A moment hierarchy for Cu₁₀Ni₅ as a pentagonal prism with all its sides capped

Sites 1…10 are Cu²⁺ (s = 1/2); sites 11…15 are Ni²⁺ (s = 1). H = Σ J Sᵢ·Sⱼ over 35 bonds (model values, cm⁻¹):
J = 100 on 1–2, 1–5, 2–3, 3–4, 4–5, 6–7, 6–10, 7–8, 8–9, 9–10
J = 40 on 1–6, 2–7, 3–8, 4–9, 5–10
J = 20 on 1–11, 1–15, 2–11, 2–12, 3–12, 3–13, 4–13, 4–14, 5–14, 5–15, 6–11, 6–15, 7–11, 7–12, 8–12, 8–13, 9–13, 9–14, 10–14, 10–15
It has 248,832 states and 20 site symmetries. Enclose its ground-state energy E₀.

Bounds, including those in the coupled state's steps, are rounded outwards (lower ones down, upper ones up). Gaps and percentages come from the printed bounds.

Luttinger–Tisza. As a matrix, J + diag(μ) ⪰ 0 for μ = 202 on {1…10} and 8 on {11…15}. Then H + ½Σ μSᵢ² is a sum of squares, and E₀ ≥ −½Σ μ s(s+1) = −½(10×202×0.75 + 5×8×2) ≥ −797.50. With s² instead, unentangled states have ⟨H⟩ ≥ −272.50.

Or split H into solvable pieces and their symmetry images, and add up the minima. S(A) sums the spins on the sites A:
  20 S₁·S(2,5,6,11,15) ≥ −20×(1/2)×(7/2 + 1) = −45 [10 images]
  30 S₁·S(2,5) ≥ −30×(1/2)×(1 + 1) = −30 [10 images]
Pairs in several pieces get their full J: 2×30 + 2×20 = 100 on 1–2; 2×20 = 40 on 1–6 (and pairs equivalent by symmetry). So E₀ ≥ −10×45 − 10×30 = −750. Luttinger–Tisza's optimum would make 30 S₁·S(2,5) ≈ −34.6, below its minimum.

From above, couple spins of sizes a and b to c (a ⊗ b → c), step by step. In a coupled state Sᵢ acts as gᵢS(A) (projection theorem), with g = 1 at first. Joining A to B adds the energy K times the product S(A)·S(B), where K = Σ J gᵢgⱼ over the bonds between them:
  Align S(2,4) to 1: g = 1/2.
  Align S(8,10) to 1: g = 1/2.
  Align S(11,12,13,14) to 4: g = 1/4.
  S₁ with S₅, 1/2 ⊗ 1/2 → 0: product (0 − 0.75 − 0.75)/2 = −0.75, K = 100, energy −75.
  S₆ with S₇, 1/2 ⊗ 1/2 → 0: product (0 − 0.75 − 0.75)/2 = −0.75, K = 100, energy −75.
  S(8,10) with S₉, 1 ⊗ 1/2 → 1/2: product (0.75 − 2 − 0.75)/2 = −1, K = 2×100×(1/2) = 100, energy −100; g scales by (2 − 1)/0.75 = 4/3 and −1/3.
  S(2,4) with S₃, 1 ⊗ 1/2 → 1/2: product (0.75 − 2 − 0.75)/2 = −1, K = 2×100×(1/2) = 100, energy −100; g scales by (2 − 1)/0.75 = 4/3 and −1/3.
  S(2,3,4) with S(11,12,13,14), 1/2 ⊗ 4 → 7/2: product (15.75 − 0.75 − 20)/2 = −2.5, K = 4×20×(1/4)×(2/3) + 2×20×(−1/3)×(1/4) = 10, energy −25; g scales by (0.75 − 2.5)/15.75 = −1/9 and 10/9.
  S(2,3,4,11,12,13,14) with S₁₅, 7/2 ⊗ 1 → 9/2: product (24.75 − 15.75 − 2)/2 = 3.5, K = 0, energy 0; g scales by (15.75 + 3.5)/24.75 = 7/9 and 2/9.
  S(2,3,4,11…15) with S(8,9,10), 9/2 ⊗ 1/2 → 4: product (20 − 24.75 − 0.75)/2 = −2.75, K = 40×(7/243)×(2/3) + 40×(−1/3)×(−14/243) + 3×20×(35/162)×(2/3) + 2×20×(−1/3)×(35/162) + 20×(2/9)×(2/3) = 7480/729, energy < −28.21.
So E₀ ≤ −2×75 − 2×100 − 25 − 28.21 = −403.21, with S = 4 carried by S(2,3,4,8…15).

Matrix-product states of spin 0 keeping 10, 30 and 92 multiplets (2 s) certify E₀ ≤ −434.08, −445.42 and −450.22. From below, minimize ⟨H⟩ over moments that obey ⟨O†O⟩ ≥ 0 for O in a growing span of operators, and two commutator conditions that any ground state meets. Quadratics are Sᵢ·Sⱼ, Sᵢ×Sⱼ and the symmetric traceless tensors SᵢᵃSⱼᵇ (also with i = j). Gaps are relative to the best trial energy, −450.22:
  the identity and the 15 spins, which is Luttinger–Tisza with the best μ (10 moments, <0.1 s): E₀ ≥ −792.98, gap 76%
  + quadratics on the 35 bonds (108 moments, 0.1 s): E₀ ≥ −520.02, gap 16%
  + quadratics on 80 pairs within distance 2 (273 moments, 0.4 s): E₀ ≥ −495.56, gap 10%
  + quadratics on all 105 pairs (282 moments, 0.5 s): E₀ ≥ −485.05, gap 7.7%
  + ⟨[H, Sᵢ·Sⱼ×Sₖ]⟩ = 0 (282 moments, 0.3 s): E₀ ≥ −483.28, gap 7.3%
  + ⟨[O†, [H, O]]⟩ ≥ 0 (282 moments, 2 s): E₀ ≥ −480.24, gap 6.7%
  + Sᵢ(Sⱼ·Sₖ) and Sᵢ·Sⱼ×Sₖ on connected sites (1983 moments, 7 s): E₀ ≥ −463.88, gap 3.0%
So −30.926 ≤ E₀/15 ≤ −30.014. Entanglement gains at least −272.5 + 450.22 = 177.72 cm⁻¹, and the enclosure's width, 13.66, is 7.7% of that.

The quadratics gain 307.93 in reaching −485.05. That bound falls to −497.48 (4% of the gain lost) without Sᵢ·Sⱼ, falls to −506.98 (7% of the gain lost) without Sᵢ×Sⱼ and falls to −485.78 (under 1% of the gain lost) without the tensors.

Uncertified mean ⟨Sᵢ·Sⱼ⟩ in the last relaxation (trial state in brackets), for 90 of the 105 pairs:
  distance 1: −0.355 (−0.351) on 10 pairs like 1–2, −0.202 (−0.268) on 5 pairs like 1–6, −0.171 (−0.113) on 20 pairs like 1–11
  distance 2: 0.067 (0.065) on 10 pairs like 1–3, 0.137 (0.152) on 10 pairs like 1–7, 0.015 (0.043) on 20 pairs like 1–12, 0.560 (0.267) on 5 pairs like 11–12
  distance 3: −0.055 (−0.079) on 10 pairs like 1–8
The pieces' gap of 67% arises as the trial state's unrounded correlations give 20 S₁·S(2,5,6,11,15) ≈ −24 against −45 and 30 S₁·S(2,5) ≈ −21.1 against −30.

With ⟨H⟩ at most the trial energy, quadratics and commutators certify that in any ground state ⟨Sᵢ·Sⱼ⟩, averaged over the 20 pairs like 1–11, is in [−0.315, −0.028], out of [−1, 0.5]. Likewise S(S+1) ≤ 29, so the total spin is at most 4.